Raising a lower bound one operator at a time: 8 electrons in 6 orbitals of carbonyl selenide with its C–Se bond stretched to 2.75 Å

Carbonyl selenide (COSe, SMILES O=C=[Se]), with its C–Se bond stretched from 1.67 to 2.75 Å. It lies along z. Bond lengths in Å: O–C 1.15. We keep 8 electrons in 6 localized RHF/def2-SVP orbitals, and freeze the other 40. Filled in the mean field: 1 = s(Se), 2 = πx(O–C), 3 = px(Se), 4 = py(Se). Empty: 5 = pz(Se), 6 = πx*(O–C).

Let a_p and b_p remove an up and a down electron from orbital p, and E_pq = a_p†a_q + b_p†b_q. Then H = Σ h_pq E_pq + ½ Σ (pq|rs) (E_pq E_rs − δ_qr E_ps) is defined by these rounded integrals, with h_pq = h_qp and (pq|rs) = (qp|rs) = (rs|pq). Any others are set to zero. That can drop small repulsion integrals, apart from their mean field, which we add to h. With that and the rounding, this H is only a model of the active space. Energies are in millihartree.
h11 = −3126, h22 = −2175, h33 = −2552, h44 = −2551, h55 = −2557, h66 = −1796, h15 = −61, h23 = −2, h26 = 9, h36 = −45
(11|11) = 484, (11|22) = 145, (11|33) = 429, (11|44) = 429, (11|55) = 428, (11|66) = 177, (22|22) = 647, (22|33) = 144, (22|44) = 144, (22|55) = 165, (22|66) = 521, (33|33) = 422, (33|44) = 374, (33|55) = 374, (33|66) = 175, (44|44) = 422, (44|55) = 374, (44|66) = 173, (55|55) = 422, (55|66) = 209, (66|66) = 569
(13|13) = 94, (14|14) = 94, (15|15) = 91, (26|26) = 138, (34|34) = 24, (35|35) = 24, (36|36) = 3, (45|45) = 24, (56|56) = 5
(11|26) = −21, (11|36) = 20, (22|15) = 24, (22|23) = −6, (22|26) = 114, (22|36) = −21, (33|15) = 5, (33|26) = −20, (33|36) = 19, (44|15) = 5, (44|26) = −20, (44|36) = 15, (55|15) = 5, (55|26) = −30, (55|36) = 13, (66|15) = 35, (66|23) = 2, (66|26) = −25, (66|36) = −24
(13|16) = 8, (13|35) = 3, (14|45) = 3, (15|26) = −7, (15|36) = −4, (23|26) = −7, (25|56) = −2, (34|46) = 2, (35|56) = 2

E₀ is the lowest energy of this finite-basis H for 8 electrons with total spin 0. ⟨H⟩ is linear in the moments γ_pq = ⟨E_pq⟩ and Γ(pq|rs) = ⟨E_pq E_rs⟩ − δ_qr γ_ps, the spin-free one- and two-electron reduced density matrices (RDMs). As H is real, we can take the state to be real, with γ_pq = γ_qp and Γ(pq|rs) = Γ(rs|pq) = Γ(qp|sr). Minimizing ⟨H⟩ over all values of the moments that meet a chosen set of necessary conditions is a semidefinite program, and gives a lower bound (the variational 2-RDM method, or bootstrap).

Our operators are the excitations E_pq, the triplet excitations M_pq = √6 b_p†a_q, the singlet pairs S_pq = b_q a_p + b_p a_q, the triplet pairs T_pq = √6 a_q a_p, the hole pairs S† and T†, and c_p = √2 a_p and c†. The square roots only clear fractions. Averaging a state over all directions of its spin leaves γ and Γ unchanged, so we always do so, for trial states too. Then γ and Γ determine the averages of our operators' products. Normal ordering gives
⟨E_pq†E_rs⟩ = δ_pr γ_qs + Γ(qp|rs)
⟨M_pq†M_rs⟩ = 3δ_pr γ_qs − Γ(qp|rs) − 2Γ(qs|rp)
⟨S_pq†S_rs⟩ = Γ(pr|qs) + Γ(ps|qr)
For holes, add 2δ_pq w_rs + 2δ_rs w_pq − δ_ps w_rq − δ_rq w_ps to each Γ(pq|rs), where w = δ − γ.

The N-representability conditions that we impose are:
- Sum rules, two for the number of electrons and one for the total spin: Σ γ_pp = 8, Σ_r Γ(pq|rr) = 7γ_pq and Σ_r Γ(pr|rq) = −2γ_pq.
- Box bounds: 0 ≤ γ_pp ≤ 2, 0 ≤ Γ(pp|qq) ≤ 4, and any other γ is within ±1 and Γ within ±2.
- ⟨A†A⟩ ≥ 0 for each single operator A above.
- The square O†O has ⟨O†O⟩ ≥ 0 for every real combination O of the operators in a chosen basis, so that their moment matrix ⟨A†B⟩ is positive semidefinite. It has a block for each type of operator, and the constant 1 counts as type E. Complete blocks give the P (S, T), Q (S†, T†) and G (E, M) conditions.

This H is small enough to diagonalize, so we do that first. To make a trial state, we take the main kets of the exact lowest state, and optimize and round their amplitudes. This trial state, which we don't normalize, gives an upper bound. In its kets, pq creates the singlet pair a_p†b_q† + a_q†b_p†, and pp creates a_p†b_p†.
ψ = 100|11 22 33 44⟩ − 16|11 22 33 55⟩ − 16|11 22 44 55⟩ − 14|11 33 44 66⟩ − 6|22 33 44 55⟩ − 3|11 26 33 44⟩ + 2|11 33 55 66⟩ + 2|11 44 55 66⟩ + |33 44 55 66⟩
Its energy is U ≈ −12629.367, and its correlation energy, counted from its first ket, is 32. The orbitals hold 1.99, 1.96, 1.95, 1.95, 0.10 and 0.04 electrons, each rounded separately. By the gap we mean U minus the lower bound, and by a gain or loss a rise or fall of the lower bound. We also solve with complete blocks beforehand, and use that bound and E₀ to judge our progress and decide when to stop.

We start with the operators that come nearest to annihilating ψ, those whose ⟨A†A⟩ in ψ is under 0.7 times its average over all states with this number and spin:
Block E: all but the constant, E11, E22, E33, E44, E51, E52, E53, E54, E61, E62, E63 and E64
Block M: all but M51, M52, M53, M54, M61, M62, M63 and M64
Block S: S15, S16, S25, S26, S35, S36, S45, S46, S55, S56, S66
Block S†: all but S55†, S56† and S66†
Block T: all but T12, T13, T14, T23, T24 and T34
Block T†: all but T56†
Block c: c5, c6
Block c†: all but c5† and c6†
The bound is then −13325.

At each step we look for single operators or small groups that would rule out the current minimizer, and shortlist them, mainly by cheap estimates that use ψ. We try each candidate by solving again, and keep the one that raises the bound most per operator. Those that we show or work through are picked afterwards: the winner, and a sample that favours large gains and violations. Choices are made before rounding, and ties or very near ties are broken arbitrarily. Gains, losses and computed bounds follow from the rounded gaps, so a very small gain or loss shows as zero. Moments, matrix entries, weights and other diagnostics are each rounded from unrounded values, so they can disagree in the last digits, or show as zero when small. Numbers are computed in floating point unless they are called proved. Proved bounds are rounded outwards, and the windows between them come from the printed numbers, as do percentages. By the minimizer we mean the optimal moments, taken near their analytic centre if they aren't unique.

The dual solution is a certificate: it writes ⟨H⟩ as the bound plus nonnegative terms, such as weighted squares. A term's slack is its value in ψ, so the slacks add up to the gap and show where the bound, or ψ, falls short. In a tight certificate, an operator's square can therefore have a large weight only if the operator nearly annihilates ψ. A certificate's split into squares isn't unique, so squares that we quote in different places can come from different splits.

Step 1. The gap is 696. We try 30 candidates, and show 12.
(a) The minimizer has Γ(15|36) = 2 (0.00 in ψ; coefficient −8 in ⟨H⟩, counting every term with this moment), Γ(15|15) = −2 (−0.11 in ψ; coefficient 91 in ⟨H⟩), Γ(15|51) = −1.11 (−0.10 in ψ; coefficient 91 in ⟨H⟩), γ11 = 2.00, γ55 = 1.11, γ66 = 1.00, Γ(15|63) = 0 and Γ(36|63) = −0.79. For O = E51 + 0.8 E15 − 0.8 E36,
⟨O†O⟩ = [γ11 + Γ(15|51)] + 0.64[γ55 + Γ(15|51)] + 0.64[γ66 + Γ(36|63)] + 1.6Γ(15|15) − 1.6Γ(15|36) − 1.28Γ(15|63) = 0.89 + 0.00 + 0.13 − 3.20 − 3.20 + 0.00 = −5.38, against 1.7 in ψ.
Adding E51 would constrain Γ(15|15), Γ(15|26) and Γ(15|36), whose box-bound terms have slack 172 + 28 + 16 = 216. It gains 212.
(b) The minimizer has Γ(26|26) = −2 (−0.27 in ψ; coefficient 138 in ⟨H⟩), Γ(22|22) = 0 (1.96 in ψ), γ22 = 1.00 and Γ(66|66) = 0.01. For O = S22† + S66†,
⟨O†O⟩ = [4 − 4γ22 + 2Γ(22|22)] + [4 − 4γ66 + 2Γ(66|66)] + 4Γ(26|26) = 0.00 + 0.02 − 8.00 = −7.98, against 2.9 in ψ.
Adding S66† would constrain Γ(26|26) and Γ(36|36), whose box-bound terms have slack 238 + 6 = 244. It gains 285.
Gains from other candidates: E11 → 5; E53 → 28; E54 → 28; M53 → 37; M54 → 28; M61 → 12; M63 → 9; S11 → 20; S22 → 278; S55† → 280.
We keep S66†, which puts a singlet pair into πx*(O–C). The new certificate has S66† in the square of S22† + 0.53 S66† + …, with weight 65, and its cross terms with S66† supply all of the coefficient 138 of Γ(26|26) in ⟨H⟩.

Step 2. The gap is 411. We try 28 candidates, and show 11.
Slack in each block or other part of the certificate, leaving out any that rounds to zero: box bounds 313, single operators 31, E 4, M 5, S 5, S† 53.
(a) The minimizer has Γ(15|15) = −2 (−0.11 in ψ; coefficient 91 in ⟨H⟩), Γ(11|55) = 2.28 (0.19 in ψ), γ11 = 2.00, γ55 = 1.14 and Γ(15|51) = −1.14. For O = M15 − 0.8 M51,
⟨O†O⟩ = [3γ55 − 2Γ(11|55) − Γ(15|51)] + 0.64[3γ11 − 2Γ(11|55) − Γ(15|51)] + 4.8Γ(15|15) = 0.00 + 1.65 − 9.60 = −7.95, against 3.1 in ψ.
Adding M51 would constrain Γ(15|15), Γ(15|26), Γ(15|36) and Γ(15|22), whose box-bound terms have slack 172 + 28 + 16 + 2 = 218. It gains 179.
(b) The minimizer has Γ(45|45) = −2 (−0.30 in ψ; coefficient 24 in ⟨H⟩), γ44 = 1.85, Γ(44|44) = 1.71 and Γ(55|55) = 0.29. For O = S44† + S55†,
⟨O†O⟩ = [4 − 4γ44 + 2Γ(44|44)] + [4 − 4γ55 + 2Γ(55|55)] + 4Γ(45|45) = 0.02 + 0.02 − 8.00 = −7.96, against 2.7 in ψ.
Adding S55† would constrain Γ(15|15), Γ(35|35) and Γ(45|45), whose box-bound terms have slack 172 + 41 + 41 = 254. It gains 280.
(c) The minimizer has Γ(44|55) = 1.99 (0.11 in ψ) and Γ(45|54) = −1.00. For O = M45 − 0.8 M54,
⟨O†O⟩ = [3γ55 − 2Γ(44|55) − Γ(45|54)] + 0.64[3γ44 − 2Γ(44|55) − Γ(45|54)] + 4.8Γ(45|45) = 0.44 + 1.64 − 9.60 = −7.52, against 2.3 in ψ.
Adding M54 would constrain Γ(45|45), whose box-bound term has slack 41. It gains 28.
Gains from other candidates: E22 → 54; E22, E33 and E51 → 303; E33 → 4; E51 → 212; E63 → 17; M52 → 16; S11 and S44 → 67; T56† → 3.
We keep S55†, which puts a singlet pair into pz(Se).

Step 3. The gap is 131.0. We try 26 candidates, and show 13.
(a) The minimizer has Γ(15|36) = 2 (0.00 in ψ; coefficient −8 in ⟨H⟩) and Γ(11|33) = 2.01 (3.89 in ψ). For A = S13† and B = S56†,
⟨A†A⟩ = 2 − γ11 − γ33 + Γ(11|33) + Γ(13|31) = 0
⟨A†B⟩ = Γ(15|36) + Γ(16|35) = 2, ⟨B†B⟩ = 2 − γ55 − γ66 + Γ(55|66) + Γ(56|65) = 1.72
So O = A − 0.7B has ⟨O†O⟩ = −2.0, against 0.91 in ψ.
Adding S56† gains 0.5. The new minimizer satisfies this square mainly by moving Γ(16|35) from 0 to −2.
(b) The minimizer has Γ(22|55) = 2.00 (0.20 in ψ), Γ(22|22) = 0 (1.96 in ψ), γ22 = 1.00, γ55 = 1.14 and Γ(55|55) = 0.27. For O = E22 − 0.9 E55,
⟨O†O⟩ = [γ22 + Γ(22|22)] + 0.81[γ55 + Γ(55|55)] − 1.8Γ(22|55) = 1.00 + 1.14 − 3.60 = −1.46, against 3.7 in ψ.
Adding E22 gains 44.0.
(c) The minimizer has Γ(15|36) = 2 (0.00 in ψ; coefficient −8 in ⟨H⟩), γ11 = 2.00, γ66 = 1, Γ(15|51) = −1.14 and Γ(36|63) = −0.75. For O = E36 − 0.9 E51,
⟨O†O⟩ = [γ66 + Γ(36|63)] + 0.81[γ11 + Γ(15|51)] − 1.8Γ(15|36) = 0.25 + 0.70 − 3.60 = −2.65, against 1.5 in ψ.
Adding E51 gains 30.9.
Gains from other candidates: E33 → 1.9; E44 → 2.3; E62 → 28.1; E63 → 16.9; M52 → 14.0; M61 → 6.8; M63 → 0.2; S12 → 0.0; S13 → 0.0; T56† → 1.4.
We keep E22, which counts the electrons in πx(O–C). The sum E22 + E66 counts the electrons in πx(O–C) and πx*(O–C) together, and that number fluctuates much less than its parts: its variance is 0 in ψ, against 0.076 for E22 alone. The new certificate has E22 in the square of E66 − 0.74 E55 + 0.33 E22 + 0.11 E26 + …, with weight 71, and its cross terms with E22 supply 5.0 of the coefficient 18 of γ26 in ⟨H⟩.

In tables, O combines the new operators, and perhaps some already in the basis, so that its square has a negative average at the minimizer.

Step 4. The gap is 87.0. We try 27 candidates, and show 7.
Terms with most slack, taking at most one from each block: the square of E66 − 0.74 E55 + 0.33 E22 + 0.11 E26 + … with weight 71 has 36; 14(2 − Γ(15|26)) has 28; 8.0(2 − Γ(15|36)) has 16.
The off-diagonal moments that lower the minimizer's energy most, relative to ψ, are Γ(15|51) = −0.82 (−0.10 in ψ; coefficient 91 in ⟨H⟩), Γ(15|26) = 2 (0.00 in ψ; coefficient −14 in ⟨H⟩) and Γ(15|36) = 2 (0.00 in ψ; coefficient −8 in ⟨H⟩).
The minimizer has Γ(15|36) = 2 (0.00 in ψ; coefficient −8 in ⟨H⟩), γ11 = 2.00, γ66 = 0.50, Γ(15|51) = −0.82 and Γ(36|63) = −0.23. For O = E36 − 0.8 E51,
⟨O†O⟩ = [γ66 + Γ(36|63)] + 0.64[γ11 + Γ(15|51)] − 1.6Γ(15|36) = 0.27 + 0.76 − 3.20 = −2.17, against 1.2 in ψ.
Adding E51 would constrain Γ(15|26) and Γ(15|36), whose box-bound terms have slack 28 + 16 = 44. It gains 34.2.
Other candidates:
add | O | ⟨O†O⟩ | in ψ | gain
1 | E66 + 0.8 E22 − 1.4 | −0.64 | 0.046 | 40.2
E44 | E66 + 0.9 E22 − 0.9 E44 | −1.0 | 0.08 | 31.8
E62 | E15 − 0.7 E62 | −2.1 | 1.0 | 27.6
M52 | M16 + 0.7 M52 | −4.2 | 2.7 | 13.5
M61 | M25 + M61 + 0.9 M35 | −8.6 | 6.0 | 4.3
S56† | S13† − 0.7 S56† | −2.1 | 0.91 | 0.1
We keep the constant.

Step 5. The gap is 46.8. We try 27 candidates, and show 6.
Terms with most slack: 14(2 − Γ(15|26)) has 28; 8.0(2 − Γ(15|36)) has 16.
Off the diagonal, the energy is lowered most by Γ(15|26) = 2 (0.00 in ψ; coefficient −14 in ⟨H⟩), Γ(15|36) = 2 (0.00 in ψ; coefficient −8 in ⟨H⟩), γ36 = 0.16 (0.00 in ψ; coefficient −90 in ⟨H⟩) and Γ(22|36) = 0.32 (0.00 in ψ; coefficient −42 in ⟨H⟩).
The minimizer has Γ(15|26) = 2 (0.00 in ψ; coefficient −14 in ⟨H⟩) and Γ(15|36) = 2 (0.00 in ψ; coefficient −8 in ⟨H⟩). For A = S56, B = S12 and C = S13,
⟨A†A⟩ = Γ(55|66) + Γ(56|65) = 0.03
⟨A†B⟩ = Γ(15|26) + Γ(16|25) = 2, ⟨B†B⟩ = Γ(11|22) + Γ(12|21) = 1.95
⟨A†C⟩ = Γ(15|36) + Γ(16|35) = 2, ⟨B†C⟩ = Γ(11|23) + Γ(12|31) = 0.01, ⟨C†C⟩ = Γ(11|33) + Γ(13|31) = 1.92
So O = A − 0.5B − 0.5C has ⟨O†O⟩ = −3.0, against 1.0 in ψ.
Adding S12 and S13 would constrain Γ(15|26) and Γ(15|36), whose box-bound terms have slack 28.0 + 16.0 = 44.0. They gain 0.0.
Other candidates:
add | O | ⟨O†O⟩ | in ψ | gain
E51 | E36 − 0.6 E51 | −1.7 | 0.68 | 40.5
M53 | M16 + 0.5 M53 | −2.6 | 1.4 | 7.4
M61 | M25 + 0.5 M61 | −2.5 | 1.5 | 14.1
S13 | S56 − 0.6 S13 | −1.7 | 0.70 | 0.0
S56† | S13† − 0.6 S56† | −1.7 | 0.67 | 0.1
We keep E51, which moves an electron from s(Se) to pz(Se).

Step 6. The gap is 6.30. We try 24 candidates.
As a check, we then solve for each operator not yet in block E, with these gains: E11 → 0.00; E33 → 0.06; E44 → 0.05; E52 → 0.01; E53 → 0.07; E54 → 0.00; E61 → 0.02; E62 → 4.35; E63 → 1.45; E64 → 0.00.
And for each not yet in block M: M51 → 0.00; M52 → 0.03; M53 → 0.10; M54 → 0.00; M61 → 0.03; M62 → 1.55; M63 → 0.15; M64 → 0.00.
And for each not yet in block S: S11 → 0.00; S12 → 0.00; S13 → 0.00; S14 → 0.00; S22 → 1.67; S23 → 0.27; S24 → 0.00; S33 → 0.03; S34 → 0.00; S44 → 0.01.
And for each not yet in block S†: S56† → 0.06.
And for each not yet in block T: T12 → 0.00; T13 → 0.00; T14 → 0.00; T23 → 0.03; T24 → 0.00; T34 → 0.00.
And for each not yet in block T†: T56† → 0.12.
The best of these is also the best of our candidates. We keep E62, which moves an electron from πx(O–C) to πx*(O–C). To see why E26 and E62 go together, note that E26|11 33 44 66⟩ = E62|11 22 33 44⟩. These kets have amplitudes −14 and 100 in ψ, so they cancel in E26 + 0.14 E62. Its square averages to 0.0034 in ψ, against 0.041 for E26 alone. The new certificate has E62 in the square of E26 − 0.19 E15 + 0.14 E62 − 0.06 E23 + …, with weight 163, and its cross terms with E62 supply 47 of the coefficient 138 of Γ(26|26) in ⟨H⟩.

If a square averages to −v at the minimizer, forcing it up to zero should raise the bound by about kv²/2, where k is its stiffness. A new operator often gains more than that, since it allows other squares too. One extra solve gives the stiffness of every square: 1/k = gᵀ(∇²Φ)⁻¹g, where g is the gradient of that average with respect to the independent moments, and Φ = −μ Σ log det is the interior-point solver's barrier, summed over the blocks and scalar inequalities, at the central path's point with μ = gap/200. These estimates can be a poor guide, so we leave them out at steps where box bounds account for much of the gap, and out of a step's table, or its set of worked examples, if that has an estimate far above the gap.

Step 7. The gap is 1.946. We try 26 candidates, and show 10.
The minimizer has Γ(56|56) = −0.043 (0.00 in ψ; coefficient 5 in ⟨H⟩), Γ(33|33) = 1.91, Γ(35|35) = −0.31, Γ(36|36) = −0.070, Γ(55|55) = 0.123 and Γ(66|66) = 0.026. For O = S66 + 0.6 S55 + 0.1 S33,
⟨O†O⟩ = 2Γ(66|66) + 0.72Γ(55|55) + 0.02Γ(33|33) + 2.4Γ(56|56) + 0.4Γ(36|36) + 0.24Γ(35|35) = 0.052 + 0.089 + 0.038 − 0.103 − 0.028 − 0.074 = −0.026, against 0.12 in ψ.
Adding S33 would give the enlarged matrix the lowest eigenvalue −0.030, whose eigenvector's square has stiffness 97, which suggests a gain of 0.044. It gains 0.080. The new minimizer satisfies this square mainly by moving Γ(56|56) from −0.043 to −0.029.
Other candidates:
add | lowest eigenvector of the enlarged matrix | eigenvalue −v | eigenvector's square in ψ | k | kv²/2 | gain
E63 | 0.9 E15 − 0.3 E36 + 0.2 E66 − 0.1 E63 + … | −0.037 | 0.040 | 600 | 0.41 | 1.170
M53 | 0.8 M16 − 0.5 M35 − 0.2 M56 + 0.2 M53 + … | −0.10 | 0.042 | 0.068 | <0.001 | 0.005
M62 | 0.7 M26 + 0.5 M55 − 0.3 M33 − 0.1 M62 + … | −0.028 | 0.0004 | 11 | 0.004 | 0.134
M63 | 0.8 M36 − 0.5 M15 − 0.2 M33 − 0.07 M63 + … | −0.017 | 0.033 | 0.26 | <0.001 | 0.028
S22 | S66 + 0.3 S55 + 0.1 S22 + 0.03 S15 + … | −0.048 | 0.016 | 310 | 0.36 | 0.646
S22, S33 | 0.9 S66 + 0.4 S55 + 0.1 S22 − 0.1 S36 + … | −0.079 | 0.026 | 94 | 0.29 | 0.765
S23 | 0.8 S26 − 0.6 S66 − 0.2 S55 − 0.04 S23 + … | −0.0023 | 0.024 | 1400 | 0.004 | 0.012
S33, S44 | 0.7 S66 + 0.7 S55 − 0.2 S26 + 0.1 S33 + … | −0.060 | 0.049 | 66 | 0.12 | 0.131
T56† | 0.8 T13† + 0.5 T35† − 0.3 T16† − 0.06 T56† + … | −0.018 | 0.021 | 0.47 | <0.001 | 0.066
We keep E63, which moves an electron from px(Se) to πx*(O–C).

Step 8. The gap is 0.776. We try 24 candidates, and show 6.
Slack by part: E 0.37, M 0.12, S 0.12, S† 0.15, T† 0.02.
Terms with most slack: the square of E15 + 0.47 E66 + 0.42 E22 − 0.83 + … with weight 209 has 0.25; the square of S26 − 0.41 S66 − 0.13 S55 − 0.06 S36 + … with weight 17 has 0.12; the square of S33† + 0.44 S11† − 0.27 S22† + 0.22 S55† + … with weight 20 has 0.10.
add | eigenvector | −v | in ψ | k | kv²/2 | gain
E53 | 0.8 E35 + 0.5 E56 + 0.2 E25 + 0.1 E53 + … | −0.0057 | 0.012 | 31 | 0.001 | 0.005
M62 | 0.8 M26 − 0.4 M33 + 0.4 M55 − 0.1 M62 + … | −0.012 | 0.0003 | 1.6 | <0.001 | 0.095
M63 | M36 − 0.2 M33 + 0.2 M66 − 0.03 M63 + … | −0.0035 | 0.0076 | 450 | 0.003 | 0.009
S22 | 0.9 S66 + 0.3 S55 + 0.1 S22 + 0.08 S36 + … | −0.036 | 0.022 | 430 | 0.28 | 0.234
S22, S33 | 0.9 S66 + 0.5 S55 + 0.1 S22 + 0.1 S33 + … | −0.067 | 0.029 | 140 | 0.31 | 0.299
S44 | 0.7 S26 − 0.6 S66 − 0.4 S55 − 0.06 S44 + … | −0.0043 | 0.037 | 710 | 0.007 | 0.024
We keep S22, which takes a singlet pair from πx(O–C). Note that S66|11 33 44 66⟩ = S22|11 22 33 44⟩. These kets have amplitudes −14 and 100 in ψ, so they cancel in S66 + 0.14 S22. Its square averages to 0.00005 in ψ, against 0.076 for S66 alone. The new certificate has S22 in the square of S66 − 0.72 S26 + 0.12 S22 + …, with weight 47, and its cross terms with S22 supply 22 of the coefficient 138 of Γ(26|26) in ⟨H⟩.

With 8 operators added, the bound is −12629.909 and the gap is 0.542. We stop here, because little is left to gain in this way.

To judge what completing one block would gain, we can add up kv²/2 over the negative eigenvectors that it would have at the last minimizer:
block | lowest eigenvalue | Σ kv²/2 | gain
E | −0.0066 | <0.001 | 0.010
M | −0.021 | <0.001 | 0.055
S | −0.019 | 0.017 | 0.074
S† | −0.00056 | <0.001 | 0.000
T | 0.0005 | 0 | 0.000
T† | −0.00010 | <0.001 | 0.000
Completing every block, which gives all of P, Q and G, would leave a gap of 0.408. Adding the T1 and T2 conditions as well, ⟨O†O + OO†⟩ ≥ 0 for every cubic O, would leave 0.297.

Call an orbital full if it holds over 1.5 electrons in ψ, empty if under 0.5, and otherwise half-full. This is what the bound loses when a whole class of operators is taken out of the basis, leaving aside the constant and any linear operators:
block | takes electrons from | puts them into | operators | loss
E | full | full | 13 | 85.1
E | empty | full | 8 | 45.3
E | full | empty | 3 | 45.3
E | empty | empty | 4 | 89.3
M | full | full | 16 | 0.102
M | empty | full | 8 | 0.023
M | empty | empty | 4 | 0.067
S | empty, full | – | 8 | 0.024
S | full, full | – | 1 | 0.234
S | empty, empty | – | 3 | 0.336
S† | – | full, full | 10 | 114.4
S† | – | empty, full | 8 | 0.281
S† | – | empty, empty | 2 | 99.9
T | empty, full | – | 8 | 0.000
T | empty, empty | – | 1 | 0.000
T† | – | full, full | 6 | 0.017
T† | – | empty, full | 8 | 0.034

The sum-of-squares certificate for the conditions that we chose, rounded to rational numbers and verified in exact arithmetic, proves E₀ ≥ −12629.909. These are some of its main squares:
weight | operator | slack
254 | E15 + 0.13 E66 + 0.09 E22 − 0.18 + … | 0.20
251 | E26 + 0.27 E22 + 0.2 E66 − 0.48 + … | 0.10
197 | E22 + E66 − 0.18 E36 − 2 + … | 0.03
124 | S11† + 0.19 S33† + 0.19 S44† + 0.12 S55† + … | 0.02
92 | S22† + 0.36 S26† + 0.13 S66† − 0.03 S23† + … | 0.01
47 | S66 − 0.73 S26 + 0.11 S22 + 0.03 S55 + … | 0.01
The sum E22 + E66 counts the electrons in πx(O–C) and πx*(O–C) together, and that number fluctuates much less than its parts: its variance is 0 in ψ, against 0.076 for E66 alone.

With the trial state, we have proved −12629.909 ≤ E₀ ≤ −12629.366, a window of 0.543, or 1.7% of ψ's correlation energy. Our earlier diagonalization gave E₀ ≈ −12629.656, so the lower bound is off by 0.253 and the upper by 0.290.